Bounds on ground-state correlations in the Hubbard model of poly(vinylidene methine)

An infinite chain of C3H3 units is modelled by one π orbital on each of the sites A, B, C (carbon). Each cell's bonds, with the far end's cell offset in brackets, are of two types:
  α: A–B, with t = 2.6
  β: A–C, C–A(1), with t = 2.2
Coordination numbers are 3 for A, 1 for B, and 2 for C.

  H = −Σ_bonds t T_ij + Σ_sites (U/2) q_i²,

with T_ij = Σ_σ (c†_iσ c_jσ + h.c.) and q_i = n_i − 1. Here U = 4. Energies are in eV. There is n = 1 electron per site, and e is the ground-state energy per site. What can be proved about ⟨q(A0)²⟩ and ⟨T(A0,C0)⟩ and about other local means, in any ground state averaged over the translations and point symmetries of H? Sites are named by position, so B1 is site B of cell 1.

Bounds and proved ranges are rounded outwards (lower ends down, upper ends up). Percentages and ratios come from the printed numbers.

Averaging also over spin rotations and the particle–hole symmetry changes none of the means bounded here. The state's expectation values (moments) have the given density, and obey four more kinds of constraint. Minimizing and maximizing a mean over all symmetric moments that do so is a semidefinite program, whose dual certifies the range.

Positivity: ⟨O†O⟩ ≥ 0 for every O on one bond, and for all linear combinations of the following. Operators are taken from windows: those of radius 0 to 4, counted in bonds, around the site C0 hold 1, 3, 7, 9 and 13 sites. The largest supplies c_i; b_i. That of radius 3 supplies S_i; {n_i, n_i²}; c_i c_i; c†_i c_j; c_i c_j; ñ_i c_j; S_i c_j; c†_i c_j c_j; S_i S_j. Here a pair i, j is a bond; ñ_i = n_i − 1; b_iσ = (2n_i,−σ − 1)c_iσ; S is the spin. Adjoints and all spin components are included. Positivity is also imposed for all O on the sites C0 A1 B1 C1. These involve 750 moments and give e ≥ −1.9306.

Energy: a ground state lies below every trial state. Uncorrelated sites, filled at random so as to minimize just the on-site terms, have energy 0. A Hartree–Fock state (local spins up to 0.31, a net spin of 0.17 per site) gives e ≤ −1.8417. Matrix-product states of bond dimension 16 and 40 give e ≤ −1.9098 and −1.9100, the last with Sᶻ = 1/2 per cell. So the moments' energy is held below −1.9100.

Stationarity: ⟨[H, O]⟩ = 0 for every number-conserving O. A search among O of low degree gave 30 independent equations with no new moments, raising the bound to −1.9291. Of four simple examples, the three most violated without stationarity follow. We write P_ij = c†_i↑ c†_i↓ c_j↓ c_j↑ + h.c., X_ij = Σ_σ (c†_iσ c_jσ + h.c.)(n_i,−σ − ½), Y_ij = Σ_σ (c†_iσ c_jσ + h.c.)(n_i,−σ − n_j,−σ)², S_ij = ½ c†_i σ c_j + h.c. (σ being the Pauli matrices) and R_kij = c†_k↑ c†_k↓ (c_i↓ c_j↑ + c_j↓ c_i↑) + h.c.
O = Σ_σ (n_i,−σ − ½) c†_iσ c_jσ − h.c., with i = A0, j = B0, gives after merging equivalent terms
  −2.6 + 5.2⟨q(A0)²⟩ − 2.6⟨q(A0) q(B0)⟩ + 10.4⟨S(A0)·S(B0)⟩ + 5.2⟨P(A0,B0)⟩ + 2⟨Y(A0,B0)⟩ − 2.2⟨q(A0) T(B0,C0)⟩ + 8.8⟨S(A0)·S(B0,C0)⟩ + 4.4⟨R(A0,B0,C0)⟩ = 0.
From the best trial state's unrounded means these terms are about −2.60000, 2.06872, 0.47580, −2.84284, 0.95160, 2.18068, 0.59985, −2.03350 and 1.19970, with sum 0.00001. Without stationarity, the moments found at the lowest and highest ⟨q(A0)²⟩ make it −1.41 and 1.20.
O = Σ_σ (n_i,−σ − ½) c†_iσ c_jσ − h.c., with i = A1, j = C1, gives after merging equivalent terms
  −2.2 + 4.4⟨q(A1)²⟩ − 2.2⟨q(A1) q(C1)⟩ + 8.8⟨S(A1)·S(C1)⟩ + 4.4⟨P(A1,C1)⟩ + 2⟨Y(A1,C1)⟩ + 2.2⟨X(A1,A2)⟩ − 1.3⟨q(A1) T(B1,C1)⟩ + 5.2⟨S(A1)·S(B1,C1)⟩ + 2.6⟨R(A1,B1,C1)⟩ − 1.1⟨q(A1) T(C0,C1)⟩ + 4.4⟨S(A1)·S(C0,C1)⟩ + 2.2⟨R(A1,C0,C1)⟩ = 0.
From the best trial state's unrounded means these terms are about −2.2000, 1.7505, 0.2077, −1.2520, 0.4154, 1.2920, 0.0227, 0.3545, −1.2016, 0.7089, 0.2187, −0.7542 and 0.4374, which cancel to four decimals. Without stationarity, the moments found at the lowest and highest ⟨q(A0)²⟩ make it −1.13 and 0.82.
O = Σ_σ (n_i,−σ − ½) c†_iσ c_jσ − h.c., with i = B0, j = A0, gives after merging equivalent terms
  −2.6 + 5.2⟨q(B0)²⟩ − 2.6⟨q(A0) q(B0)⟩ + 10.4⟨S(A0)·S(B0)⟩ + 5.2⟨P(A0,B0)⟩ + 2⟨Y(A0,B0)⟩ + 4.4⟨X(B0,C0)⟩ = 0.
From the best trial state's unrounded means these terms are about −2.60000, 1.35871, 0.47580, −2.84284, 0.95160, 2.18068 and 0.47608, with sum 0.00003. Without stationarity, the moments found at the lowest and highest ⟨q(A0)²⟩ make it −0.85 and 0.75.

Stability: the state is a ground state of H − μN for some chemical potential μ, so ⟨O†[H − μN, O]⟩ ≥ 0. This is imposed for linear combinations of one-site operators from the window of radius 3. Particle–hole symmetry allows μ = 0, so they may add or remove particles. For Hermitian O it is the sum rule ⟨[O, [H, O]]⟩ ≥ 0:
  O = q(A0) gives 2.6⟨T(A0,B0)⟩ + 4.4⟨T(A0,C0)⟩ ≥ 0.

The table has the proved ranges as constraints are added, and then as some are weakened again.
constraints | ⟨q(A0)²⟩ | ⟨T(A0,C0)⟩ | seconds
single bonds and energy | 0.0486 to 0.8239 | 0.500 to 2.000 | 0.2
positivity and energy | 0.3265 to 0.4565 | 0.825 to 1.066 | 9
+ stationarity | 0.3829 to 0.4152 | 0.874 to 1.013 | 8
+ stability | 0.3830 to 0.4138 | 0.874 to 1.013 | 9
all four, with the mean-field ceiling −1.8417 | 0.3669 to 0.4318 | 0.770 to 1.105 | 9
no energy ceiling | 0.3479 to 0.4424 | 0.693 to 1.156 | 9
no energy ceiling and no stability | 0.0000 to 1.0000 | −1.170 to 1.170 | 8
For ⟨q(A0)²⟩, stationarity narrows the range by 75%, and stability then narrows it by 4.6%. With no ceiling it is 3.1 times as wide, and there stability cuts 91% of the range. For ⟨T(A0,C0)⟩, stationarity narrows the range by 42%. With no ceiling it is 3.3 times as wide, and there stability cuts 80% of the range.

With all constraints, the proved ranges are these, beside uncertified values.
mean | bonds apart | proved range | best trial state | mean field
⟨q(A0)²⟩ | 0 | 0.3830 to 0.4138 | 0.3978 | 0.4774
⟨q(B0)²⟩ | 0 | 0.227 to 0.288 | 0.261 | 0.312
⟨q(C0)²⟩ | 0 | 0.239 to 0.309 | 0.272 | 0.320
⟨T(A0,C0)⟩ | 1 | 0.874 to 1.013 | 0.933 | 0.965
⟨T(A0,B0)⟩ | 1 | 1.209 to 1.430 | 1.342 | 1.346
⟨S(A0)·S(B0)⟩ | 1 | −0.310 to −0.224 | −0.273 | −0.203
⟨S(A0)·S(C0)⟩ | 1 | −0.181 to −0.103 | −0.142 | −0.119
⟨S(A0)·S(A1)⟩ | 2 | −0.091 to 0.099 | 0.012 | 0.011
⟨S(B0)·S(C0)⟩ | 2 | 0.020 to 0.138 | 0.107 | 0.099
⟨S(C0)·S(C1)⟩ | 2 | −0.071 to 0.156 | 0.097 | 0.092
⟨q(A0) q(B0)⟩ | 1 | −0.205 to −0.156 | −0.183 | −0.227
⟨q(A0) q(C0)⟩ | 1 | −0.117 to −0.077 | −0.094 | −0.116
⟨q(B0) q(C0)⟩ | 2 | −0.044 to −0.003 | −0.025 | −0.028
⟨q(A0) q(A1)⟩ | 2 | −0.061 to 0.048 | −0.004 | −0.001
⟨q(C0) q(C1)⟩ | 2 | −0.071 to 0.043 | −0.011 | −0.010
⟨P(A0,B0)⟩ | 1 | 0.156 to 0.204 | 0.183 | 0.227

The sign of the spin correlation is antiferromagnetic for ⟨S(A0)·S(B0)⟩ and ⟨S(A0)·S(C0)⟩, and ferromagnetic for ⟨S(B0)·S(C0)⟩, and left open for ⟨S(A0)·S(A1)⟩ and ⟨S(C0)·S(C1)⟩. The ranges prove, for instance, ⟨q(A0)²⟩ > ⟨q(B0)²⟩, ⟨q(A0)²⟩ > ⟨q(C0)²⟩, ⟨T(A0,B0)⟩ > ⟨T(A0,C0)⟩ and ⟨S(A0)·S(C0)⟩ > ⟨S(A0)·S(B0)⟩. They exclude the mean-field value of ⟨q(A0)²⟩, ⟨q(B0)²⟩, ⟨q(C0)²⟩, ⟨S(A0)·S(B0)⟩, ⟨q(A0) q(B0)⟩ and ⟨P(A0,B0)⟩. The energy itself is known to 1.0% of the 1.9100 gained over the uncorrelated sites: −1.9291 ≤ e ≤ −1.9100 eV.